A one-dimensional atom ABC with contact forces

The real line holds one particle A of mass 3 and charge −1, one particle B of mass 4 and charge −1 and a fixed centre C of charge 4. H = Σpᵢ²/2mᵢ + Σgᵢⱼδ(xᵢ − xⱼ) over three pairs (ħ = 1), with the charges' products g(AB) = 1, g(AC) = −4 and g(BC) = −4. Is ABC stable, and where is the bottom E of its spectrum?

Decimal bounds, including those on the margin of stability, are rounded outwards (lower ones down, upper ones up). Percentages come from the printed bounds.

A pair of reduced mass μ has the cusp exp(−κ|x|), with κ = −μg: κ(AB) = −1 × 12/7 = −12/7, κ(AC) = 4 × 3 = 12 and κ(BC) = 4 × 4 = 16. So AC is bound at −½ × 12 × 4 = −24 and BC is bound at −½ × 16 × 4 = −32.

Share each particle's kinetic energy equally among its attractive pairs (one for A, one for B), which then have reduced masses μ(AC) = 3 and μ(BC) = 4. Dropping the AB repulsion leaves E ≥ −Σμg²/2 = −56.

Barta: E is at least the least Hψ/ψ of any positive ψ. The product ψ of the three cusps cancels every δ, and decays in each gap at the rate a = Σκ of the pairs spanning it. With vᵢ = −∂ᵢ ln ψ/mᵢ, the three orderings up to reflection have
ordering | a | v | Hψ/ψ = −Σ½mv² | probability
ABC | 72/7, 28 | −24/7, −31/7, 0 | −864/49 − 1922/49 = −398/7 | 25/92
ACB | 72/7, 100/7 | −24/7, 0, 25/7 | −864/49 − 1250/49 = −302/7 | 49/92
BAC | 100/7, 28 | −25/7, −32/7, 0 | −1250/49 − 1536/49 = −398/7 | 9/46
The least value, in ABC and BAC, proves E ≥ −398/7 ≥ −56.8572. The probabilities go as 1/Πa, and averaging gives E ≤ −7978/161 ≤ −49.5527.

The v need not be a gradient. Squaring ∂ᵢ + mᵢvᵢ proves E ≥ −max Σ½mv² whenever the separation speeds of two neighbours, before and after their exchange, add up to at least −2g: −2 for AB, 8 for AC and 8 for BC. The centre C keeps v = 0. The optimum rounds to this, with v reversed and negated in mirror images.
ordering | v | Σ½mv²
ABC | −3.17, −4.16, 0 | 49.68455
ACB | −3.68, 0, 3.84 | 49.8048
BAC | −3.31, −4.32, 0 | 49.9058
In ACB, for instance, AC has 3.68 + 4.32 = 8 with CAB and CB has 3.84 + 4.16 = 8 with ABC. Hence E ≥ −49.9058.

For an upper bound, let the rate in a gap depend freely on the two groups that it separates: a = 10.6 for A–BC, 14.7 for B–AC and 27.4 for C–AB.
ordering | probability, rounded to sum to 1 | v | Σ½mv² | contacts Σga
ABC | 0.2789 | −53/15, −4.2, 0 | 54.01 | 10.6 − 109.6 = −99
ACB | 0.5199 | −53/15, 0, 3.675 | 45.74 | −42.4 − 58.8 = −101.2
BAC | 0.2012 | −3.675, −127/30, 0 | 53.89 | 14.7 − 109.6 = −94.9
The unrounded entries give E ≤ −49.6345, and sums of 3, 8 and 24 such functions give −49.6582, −49.6886 and −49.6957 (0.54 s).

Against E ≤ −49.6957, relative gaps are 13% for shared kinetic energy, 14% for Barta and 0.19% for the unrounded v, whose bound is −49.7909 (5 ms). Dropping the AB repulsion lowers that to −56.000. Uncertified, the optimum's multipliers (and the trial state) give probability 0.498 (0.512) to ACB, 0.292 (0.284) to ABC and 0.210 (0.204) to BAC, while ⟨δ⟩ is 5.56 (5.76) for AB, 11.00 (11.00) for AC and 15.28 (15.29) for BC.

Thresholds are −32 for A + BC, −24 for B + AC and 0 for C + AB. So ABC is stable, by at least 17.6957 and at most 17.7909, against A + BC.